Ground-state phase diagram of the hard-core lattice gas on the rectangular lattice

The infinite rectangular lattice consists of the integer points (x, y), with metric R² = x² + 2y². Each site has an occupation n = 0 or 1, and H = Σ V nᵢnⱼ − Σ μ nᵢ, counting each pair once, with couplings labelled by symmetry class. No two particles may form a pair of class 1.

class | R² | example | pairs per site
1 | 1 | (0,0) to (1,0) | 1
2 | 2 | (0,0) to (0,1) | 1
4 | 4 | (0,0) to (2,0) | 1
5 | 6 | (0,0) to (2,1) | 2

Bound the ground-state energy per site, E₀, for all real V₂, V₄, V₅ and μ.

With spatial averages θ = ⟨n⟩ and P = ⟨nᵢnⱼ⟩, the energy per site is E = −μθ + V₂P₂ + V₄P₄ + 2V₅P₅. An inequality that holds in every state of a small cluster can be averaged over all the cluster's symmetry images. That makes it a linear constraint on these moments in any configuration, periodic or not. Below, a, b, c, … are the values on a cluster's sites, in order, and brackets give the classes of their pairs.

On the right triangle a (0,0), b (2,0), c (0,1) [ac in class 2; ab in 4; bc in 5], the integer N = b+c−a has ⟨N⟩ = θ and ⟨N²⟩ = 3θ − 2P₂ − 2P₄ + 2P₅, so N(N−1) ≥ 0 gives L₁ = θ − P₂ − P₄ + P₅ ≥ 0.
On the sites of L₁, (a+b−c)(a+b−c−1) ≥ 0 gives L₂ = θ − P₂ + P₄ − P₅ ≥ 0.
On the sites of L₁, (a−b+c)(a−b+c−1) ≥ 0 gives L₃ = θ + P₂ − P₄ − P₅ ≥ 0.
On the straight row a (0,0), b (1,0), c (2,0) [ab, bc excluded; ac in 4], (a+b+c−1)(a+b+c−2) ≥ 0 gives L₄ = 1 − 3θ + P₄ ≥ 0.
On a (0,0), b (1,0), c (2,0), d (0,1), e (1,1) [ab, bc, de excluded; ad, be in 2; ae, bd in a further class 3, with R² = 3; cd in 5], L₅ = ⟨2d(1−b)(1−c) + (1−a)(1−b)(1−d)(1−e)⟩ = 1 − 2θ + 2P₂ − 2P₅ ≥ 0.
On a (0,0), b (1,0), c (2,0), d (0,1), e (1,1) [ab, bc, de excluded; ad, be in 2; ae, bd, ce in 3; ac in 4; cd in 5], L₆ = ⟨ace + 2ac(1−d) + (1−a)(1−b)(1−c)(1−e) + 2d(1−a)(1−b)(1−c)⟩ = 1 − 2θ − P₂ + 3P₄ − 2P₅ ≥ 0.
On a (0,0), b (1,0), c (2,0), d (0,1), e (1,1), f (2,1), add these lines, whose means follow the arrows:
  −(a + c + d + f) → −4θ
  ad + cf − be → P₂
  ac + df → 2P₄
  af + cd → 2P₅
Over 25 allowed states the least sum is −1, so L₇ = 1 − 4θ + P₂ + 2P₄ + 2P₅ ≥ 0.

These, with the obvious P₂ ≥ 0, P₄ ≥ 0 and P₅ ≥ 0, enclose a polytope with 7 vertices. As E is linear, its least value at a vertex bounds E₀ from below.

vertex | k with Lₖ = 0 | θ | P₂ | P₄ | P₅ | E
I | 1, 2, 3 | 0 | 0 | 0 | 0 | 0
II | 1, 2, 3, 4, 5, 6 | 1/2 | 1/2 | 1/2 | 1/2 | (V₂ + V₄ + 2V₅ − μ)/2
III | 1, 3, 4, 5, 7 | 1/2 | 0 | 1/2 | 0 | (V₄ − μ)/2
IV | 1, 2, 4, 6, 7 | 1/3 | 1/3 | 0 | 0 | (V₂ − μ)/3
V | 4, 5, 6, 7 | 1/3 | 0 | 0 | 1/6 | (V₅ − μ)/3
VI | 2, 3, 5, 6 | 1/4 | 0 | 0 | 1/4 | (2V₅ − μ)/4
VII | 7 | 1/4 | 0 | 0 | 0 | −μ/4

Periodic structures realize these:
I: the empty lattice.
II: particles only where x ≡ 0 mod 2 (2-site cell).
III: particles only where x + y ≡ 0 mod 2 (2-site cell).
IV: particles only where x ≡ 0 mod 3 (3-site cell).
V: particles only where x − y ≡ 0 mod 3 (3-site cell).
VI: particles only where x + 2y ≡ 0 mod 4 (4-site cell).
VII: particles only where x − y ≡ 0 mod 4 (4-site cell).

As all 7 are realized, the bound is always exact. A realized vertex is a ground state wherever no adjacent vertex (in brackets) is lower, for example:
V: 3V₂ + 3V₄ + 4V₅ ≥ μ (II), 3V₄ ≥ 2V₅ + μ (III), V₂ ≥ V₅ (IV), 2V₅ + μ ≥ 0 (VI), μ ≥ 4V₅ (VII).
VI: μ ≥ 2V₅ (I), 2V₂ + 2V₄ + 2V₅ ≥ μ (II), 2V₄ ≥ 2V₅ + μ (III), 4V₂ ≥ 6V₅ + μ (IV), 2V₅ + μ ≤ 0 (V).
VII: μ ≥ 0 (I), 2V₄ ≥ μ (III), 4V₂ ≥ μ (IV), 4V₅ ≥ μ (V).

The last table starts from the box in which each moment has its own range, and admits the Lₖ by cluster size. It counts the region's vertices and those that a structure realizes. The searches whose results were kept took 0.1 s, with candidate clusters and inequalities already listed.

inequalities | vertices | realized | relative volume
none | 16 | 1 | 364
up to 3 sites | 6 | 4 | 1.12
up to 5 sites | 7 | 6 | 1.04
up to 6 sites | 7 | 7 | 1.00